Ground-state phase diagram of the hard-core lattice gas on the chain

The infinite chain has a site at every integer x, and R is the distance between two sites. Each site has an occupation n = 0 or 1, and H = Σ V nᵢnⱼ − Σ μ nᵢ, counting each pair once, with couplings labelled by symmetry class. No two particles may form a pair of class 1, 2, 3, 4, 5 or 6.

class | R² | example | pairs per site
1 | 1 | 0 to 1 | 1
2 | 4 | 0 to 2 | 1
3 | 9 | 0 to 3 | 1
4 | 16 | −3 to 1 | 1
5 | 25 | −4 to 1 | 1
6 | 36 | −4 to 2 | 1
7 | 49 | −5 to 2 | 1
8 | 64 | −5 to 3 | 1
10 | 100 | −6 to 4 | 1

Bound the ground-state energy per site, E₀, for all real V₇, V₈, V₁₀ and μ.

With spatial averages θ = ⟨n⟩ and P = ⟨nᵢnⱼ⟩, the energy per site is E = −μθ + V₇P₇ + V₈P₈ + V₁₀P₁₀. An inequality that holds in every state of a small cluster can be averaged over all the cluster's symmetry images. That makes it a linear constraint on these moments in any configuration, periodic or not. Below, a, b, c, … are the values on a cluster's sites, in order, and brackets give the classes of their pairs.

On the straight row a at −7, b at 0, c at 1, d at 3 [bc, bd, cd excluded; ab in class 7; ac in 8; ad in 10], the integer N = b+c+d−a has ⟨N⟩ = 2θ and ⟨N²⟩ = 4θ − 2P₇ − 2P₈ − 2P₁₀, so N(N−1) ≥ 0 gives L₁ = θ − P₇ − P₈ − P₁₀ ≥ 0.
On the straight row a at −4, b at −3, c at −2, d at −1, e at 0, f at 1, g at 2, k at 3, l at 4, m at 5, o at 6, add these lines, whose means follow the arrows:
  −(b + c + d + e + f + g + k + l + m) → −9θ
  bl + cm → 2P₇
  bm → P₈
  −ao → −P₁₀
Over 22 allowed states the least sum is −1, so L₂ = 1 − 9θ + 2P₇ + P₈ − P₁₀ ≥ 0.

These, with the obvious P₇ ≥ 0, P₈ ≥ 0 and P₁₀ ≥ 0, enclose a polytope with 5 vertices. As E is linear, its least value at a vertex bounds E₀ from below.

vertex | k with Lₖ = 0 | θ | P₇ | P₈ | P₁₀ | E
I | 1 | 0 | 0 | 0 | 0 | 0
II | 1, 2 | 1/7 | 1/7 | 0 | 0 | (V₇ − μ)/7
III | 1, 2 | 1/8 | 0 | 1/8 | 0 | (V₈ − μ)/8
IV | 2 | 1/9 | 0 | 0 | 0 | −μ/9
V | 1, 2 | 1/10 | 0 | 0 | 1/10 | (V₁₀ − μ)/10

Periodic structures realize these:
I: the empty lattice.
II: particles only where x ≡ 0 mod 7 (7-site cell).
III: particles only where x ≡ 0 mod 8 (8-site cell).
IV: particles only where x ≡ 0 mod 9 (9-site cell).
V: particles only where x ≡ 0 mod 10 (10-site cell).

As all 5 are realized, the bound is always exact. A realized vertex is a ground state wherever no adjacent vertex (in brackets) is lower, for example:
III: μ ≥ V₈ (I), 8V₇ ≥ 7V₈ + μ (II), μ ≥ 9V₈ (IV), 4V₁₀ + μ ≥ 5V₈ (V).
IV: μ ≥ 0 (I), 9V₇ ≥ 2μ (II), 9V₈ ≥ μ (III), 9V₁₀ + μ ≥ 0 (V).
V: μ ≥ V₁₀ (I), 10V₇ ≥ 7V₁₀ + 3μ (II), 5V₈ ≥ 4V₁₀ + μ (III), 9V₁₀ + μ ≤ 0 (IV).

The last table starts from the box in which each moment has its own range, and admits the Lₖ by cluster size. It counts the region's vertices and those that a structure realizes. The searches whose results were kept took 0.07 s, with candidate clusters and inequalities already listed.

inequalities | vertices | realized | relative volume
none | 16 | 1 | 121000
up to 4 sites | 5 | 1 | 5040
up to 11 sites | 5 | 5 | 1.00